He⁺ in a spherical cavity with a screening cloud and a Robin wall: Temple and Lehmann bounds

In atomic units, H = −½∇² − 2/r + 1 − (4/27)r² acts in the 3D continuum region r < 1.5, with ∂ψ/∂r = −2ψ at r = 1.5. The terms after the first two are the potential of a uniform cloud of charge −1 that fills the ball. Enclose E, the lowest level with ℓ = 1. Levels are counted within that sector.

Bounds, including intermediate ones, are rounded outwards (lower ones down, upper ones up). Gaps and percentages come from the printed numbers.

If E < ρ ≤ E₂, the second level, then (H − E)(H − ρ) ≥ 0. That gives Temple's E ≥ ⟨H⟩ − variance/(ρ − ⟨H⟩) whenever ⟨H⟩ < ρ. A polynomial with one node whose local energy Hψ/ψ is proved to exceed 7.18 shows that E₂ does too. Rounding down, take ρ = 7.1.

Put r = 1.5x and write the radial function as r f(x). On 0 < x < 1,
  Hf = [−2x f″ − 8f′ − (12 − 9x + 3x³)f]/(9x).
The measure is x⁴ dx, and f needs f′(1) = −4f(1). The first three basis functions are
  f₁ = 5 − 4x,  Hf₁ = −(28/9)/x + 31/3 − 4x − (5/3)x² + (4/3)x³
  f₂ = 6x − 5x²,  Hf₂ = −(16/3)/x + 28/9 + (38/3)x − 5x² − 2x³ + (5/3)x⁴
  f₃ = 7x² − 6x³,  Hf₃ = −140/9 + (44/3)x + 15x² − 6x³ − (7/3)x⁴ + 2x⁵
i, j | ⟨fᵢ, fⱼ⟩ | ⟨fᵢ, Hfⱼ⟩ | ⟨Hfᵢ, Hfⱼ⟩
1, 1 | 13/21 | 832/945 | 29336/18711
1, 2 | 1/2 | 2953/3780 | 11972/6237
2, 2 | 53/126 | 2809/3465 | 1491271/486486
1, 3 | 5/12 | 4139/5940 | 3367321/1621620
2, 3 | 13/36 | 11021/13860 | 18073513/4864860
3, 3 | 157/495 | 1189/1430 | 6001453/1216215

Alone, f₁ has ⟨H⟩ = 64/45 ≈ 1.4222 and variance 0.5100. Subtracting 0.5100/5.678 ≈ 0.0898 gives E ≥ 1.3324.
The 2×2 secular equation 65340ε² − 571908ε + 650317 = 0 has roots 1.3433 and 7.4096 (rounded up), so E ≤ 1.3433. Lehmann's vector, which maximizes the Temple bound, is near
  f = 5f₁ − 2f₂ = 25 − 32x + 10x²,
  Hf = −(44/9)/x + 409/9 − (136/3)x + (5/3)x² + (32/3)x³ − (10/3)x⁴,
with ⟨H⟩ = 100093/74415 ≈ 1.34506 and variance 0.01620. Subtracting 0.01620/5.755 ≈ 0.00281 gives E ≥ 1.34225.
The 3×3 secular equation ε³ − 27.1104ε² + 168.625ε − 179.965 ≈ 0 has roots 1.3428, 7.2299 and 18.538 (rounded up), so E ≤ 1.3428. Lehmann's vector is near
  f = 39f₁ − 23f₂ + 4f₃ = 195 − 294x + 143x² − 24x³,
  Hf = (4/3)/x + 2423/9 − (1166/3)x + 110x² + 74x³ − (143/3)x⁴ + 8x⁵,
with ⟨H⟩ ≈ 1.3429870 and variance 0.001262. Subtracting 0.001262/5.757 ≈ 0.0002192 gives E ≥ 1.342767.

More polynomials close the gap, which is given relative to Δ = E₂ − E ≈ 5.84:
functions | Ritz upper | Temple with Ritz's vector | Lehmann lower | gap/Δ | seconds
1 | 1.423 | 1.332 | 1.332 | 0.016 | 0.001
2 | 1.34324 | 1.34174 | 1.34227 | 1.7e-4 | 0.002
3 | 1.3427746 | 1.3427573 | 1.3427683 | 1.1e-6 | 0.004
4 | 1.342771939 | 1.342771888 | 1.342771896 | 7.4e-9 | 0.005

At ρ = 7.1, raising the lower bound from 1.3427683 to 1.342771896 closes 57% of the 3-function gap.

The sector's lowest level of H + gr² is concave in g, with slope ⟨r²⟩. Local-energy bounds put it above 1.45694 at g = 0.1, above 1.22760 at g = −0.1 and below 1.34278 at g = 0. The two chords give 1.141 ≤ ⟨r²⟩ ≤ 1.152.